Sharing out the kinetic energy in He₂H₃⁶⁺ as a piece of the body-centred cubic lattice

Nuclei 1–5, of charges 1, 2, 1, 2, 1, are fixed at (0,1,1), (1,0,0), (2,1,1), (3,0,2) and (3,2,2), in units of 0.8/√3. An electron in ℝ³, at distances r₁, …, r₅ from them, has H = −½Δ − 1/r₁ − 2/r₂ − 1/r₃ − 2/r₄ − 1/r₅ in atomic units. How well do fragments of fewer than 5 nuclei bound its ground energy E from below?

Bounds are rounded outwards (lower ones down, upper ones up). Gaps, and the percentages of them closed, come from the printed bounds.

The point group is C₁, and no two sites are equivalent. The distances are
site | to 1 | to 2 | to 3 | to 4 | to 5
1 | 0 | 0.8 | 0.924 | 1.53 | 1.53
2 | 0.8 | 0 | 0.8 | 1.31 | 1.6
3 | 0.924 | 0.8 | 0 | 0.8 | 0.8
4 | 1.53 | 1.31 | 0.8 | 0 | 0.924
5 | 1.53 | 1.6 | 0.8 | 0.924 | 0

If H is an average of Hamiltonians with charges on fewer sites, E is at least the average of their ground energies, since H's ground state is a trial state for each of these fragments. Single atoms do best with charge 7 each and the weights 1/7, 2/7, 1/7, 2/7 and 1/7, which gives E ≥ −24.5. For more sites, a search with linear programs picks weights, and charges in steps of 0.5. Beyond pairs it skips some sets of sites, favouring the most spread out. Pairs are certified in spheroidal coordinates, larger fragments by Birman–Schwinger.

With nearest-neighbour pairs:
−½Δ − 2.5/r₁ − 5/r₂ (sites 0.8 apart) ≥ −15.71, weight 2/5
−½Δ − 1.5/r₃ − 5/r₄ (sites 0.8 apart) ≥ −14.40, weight 1/5
−½Δ − 2/r₃ − 5/r₄ ≥ −15.05, weight 1/5
−½Δ − 1.5/r₃ − 5/r₅ (sites 0.8 apart) ≥ −14.40, weight 1/5
The charges add up: (2/5)(2.5) = 1 on {1}; (2/5)(5) = 2 on {2}; (1/5)(1.5) + (1/5)(2) + (1/5)(1.5) = 1 on {3}; (1/5)(5) + (1/5)(5) = 2 on {4}; (1/5)(5) = 1 on {5}. So E ≥ −(2/5)(15.71) − (1/5)(14.40) − (1/5)(15.05) − (1/5)(14.40) ≥ −15.06.

With all pairs:
−½Δ − 3.5/r₁ − 3.5/r₃ (sites 0.924 apart) ≥ −10.77, weight 1/7
−½Δ − 3.5/r₁ − 3.5/r₄ (sites 1.53 apart) ≥ −8.65, weight 1/7
−½Δ − 3.5/r₂ − 3.5/r₄ (sites 1.31 apart) ≥ −9.21, weight 2/7
−½Δ − 3.5/r₂ − 3.5/r₅ (sites 1.6 apart) ≥ −8.51, weight 2/7
−½Δ − 3.5/r₃ − 3.5/r₄ (sites 0.8 apart) ≥ −11.54, weight 1/7
The charges add up: (1/7)(3.5) + (1/7)(3.5) = 1 on {1}; (2/7)(3.5) + (2/7)(3.5) = 2 on {2}; (1/7)(3.5) + (1/7)(3.5) = 1 on {3}; (1/7)(3.5) + (2/7)(3.5) + (1/7)(3.5) = 2 on {4}; (2/7)(3.5) = 1 on {5}. So E ≥ −(1/7)(10.77) − (1/7)(8.65) − (2/7)(9.21) − (2/7)(8.51) − (1/7)(11.54) ≥ −9.49.

With triples:
−½Δ − 2/r₁ − 2.5/r₂ − 3/r₄ (sites 0.8, 1.53, 1.31 apart) ≥ −8.46, weight 7/32
−½Δ − 2/r₁ − 2/r₃ − 2/r₄ (sites 0.924, 1.53, 0.8 apart) ≥ −6.80, weight 1/8
−½Δ − 2.5/r₁ − 2.5/r₃ − 2.5/r₄ ≥ −9.31, weight 1/8
−½Δ − 2/r₂ − 2/r₃ − 1/r₅ (sites 0.8, 1.6, 0.8 apart) ≥ −5.80, weight 1/16
−½Δ − 2.5/r₂ − 2/r₃ − 2/r₅ ≥ −7.73, weight 5/32
−½Δ − 3/r₂ − 2.5/r₄ − 2/r₅ (sites 1.31, 1.6, 0.924 apart) ≥ −8.21, weight 5/16
The charges add up: (7/32)(2) + (1/8)(2) + (1/8)(2.5) = 1 on {1}; (7/32)(2.5) + (1/16)(2) + (5/32)(2.5) + (5/16)(3) = 2 on {2}; (1/8)(2) + (1/8)(2.5) + (1/16)(2) + (5/32)(2) = 1 on {3}; (7/32)(3) + (1/8)(2) + (1/8)(2.5) + (5/16)(2.5) = 2 on {4}; (1/16)(1) + (5/32)(2) + (5/16)(2) = 1 on {5}. So E ≥ −(7/32)(8.46) − (1/8)(6.80) − (1/8)(9.31) − (1/16)(5.80) − (5/32)(7.73) − (5/16)(8.21) ≥ −8.01.

With quadruples:
−½Δ − 2/r₁ − 2/r₂ − 2.5/r₄ − 1.5/r₅ (sites 0.8, 1.53, 1.53, 1.31, 1.6, 0.924 apart) ≥ −8.20, weight 1/10
−½Δ − 2/r₁ − 2.5/r₂ − 2.5/r₄ − 2/r₅ ≥ −9.48, weight 3/10
−½Δ − 2/r₁ − 2/r₃ − 2/r₄ (sites 0.924, 1.53, 0.8 apart) ≥ −6.80, weight 1/10
−½Δ − 2/r₂ − 1.5/r₃ − 1.5/r₄ − 0.5/r₅ (sites 0.8, 1.31, 1.6, 0.8, 0.8, 0.924 apart) ≥ −6.01, weight 2/5
−½Δ − 2.5/r₂ − 2/r₃ − 2/r₄ − 0.5/r₅ ≥ −8.50, weight 1/10
The charges add up: (1/10)(2) + (3/10)(2) + (1/10)(2) = 1 on {1}; (1/10)(2) + (3/10)(2.5) + (2/5)(2) + (1/10)(2.5) = 2 on {2}; (1/10)(2) + (2/5)(1.5) + (1/10)(2) = 1 on {3}; (1/10)(2.5) + (3/10)(2.5) + (1/10)(2) + (2/5)(1.5) + (1/10)(2) = 2 on {4}; (1/10)(1.5) + (3/10)(2) + (2/5)(0.5) + (1/10)(0.5) = 1 on {5}. So E ≥ −(1/10)(8.20) − (3/10)(9.48) − (1/10)(6.80) − (2/5)(6.01) − (1/10)(8.50) ≥ −7.60.

All 5 nuclei together, with 8 Sturmian shells each, give −7.360 ≤ E ≤ −7.331 in 1.5 s. Gaps are measured from −7.331.
fragments | site sets tried | lower | gap/(−E) | previous gap closed | added time
atoms | 5 | −24.5 | 234% | – | –
nearest-neighbour pairs | 4 | −15.06 | 105% | 55% | 0.6 s
all pairs | 10 | −9.49 | 29% | 72% | 0.4 s
triples | 7 | −8.01 | 9.3% | 69% | 14 s
quadruples | 4 | −7.60 | 3.7% | 60% | 25 s

By weight, the chosen pairs are 1.30 apart, against 1.10 over all 10 pairs. Searching again without one pair takes −9.49 to −10.62 for {2,4}, −9.69 for {2,5}, −9.59 for {1,4}, −9.58 for {3,4} and −9.52 for {1,3}. The pair bound lets each fragment choose its own state, with these uncertified moments:
state | ⟨−½Δ⟩ | ⟨1/r⟩ at 1 | ⟨1/r⟩ at 2 | ⟨1/r⟩ at 3 | ⟨1/r⟩ at 4 | ⟨1/r⟩ at 5
{1,3}, charges 3.5, 3.5 | 5.64 | 2.34 | – | 2.34 | – | –
{1,4}, charges 3.5, 3.5 | 5.48 | 2.02 | – | – | 2.02 | –
{2,4}, charges 3.5, 3.5 | 5.35 | – | 2.08 | – | 2.08 | –
{2,5}, charges 3.5, 3.5 | 5.53 | – | 2.01 | – | – | 2.01
{3,4}, charges 3.5, 3.5 | 6.01 | – | – | 2.51 | 2.51 | –
all 5 | 2.4 | 1.10 | 1.52 | 1.73 | 1.43 | 1.02
On average they pay 5.56 of kinetic energy for 15.1 of attraction, where the real state pays 2.4 for 9.7.

The nuclei repel by at least 18.26, so the −15.06 from nearest-neighbour pairs, unlike the atoms' bound, puts this geometry above −2, the energy of He⁺ and 4 distant bare nuclei.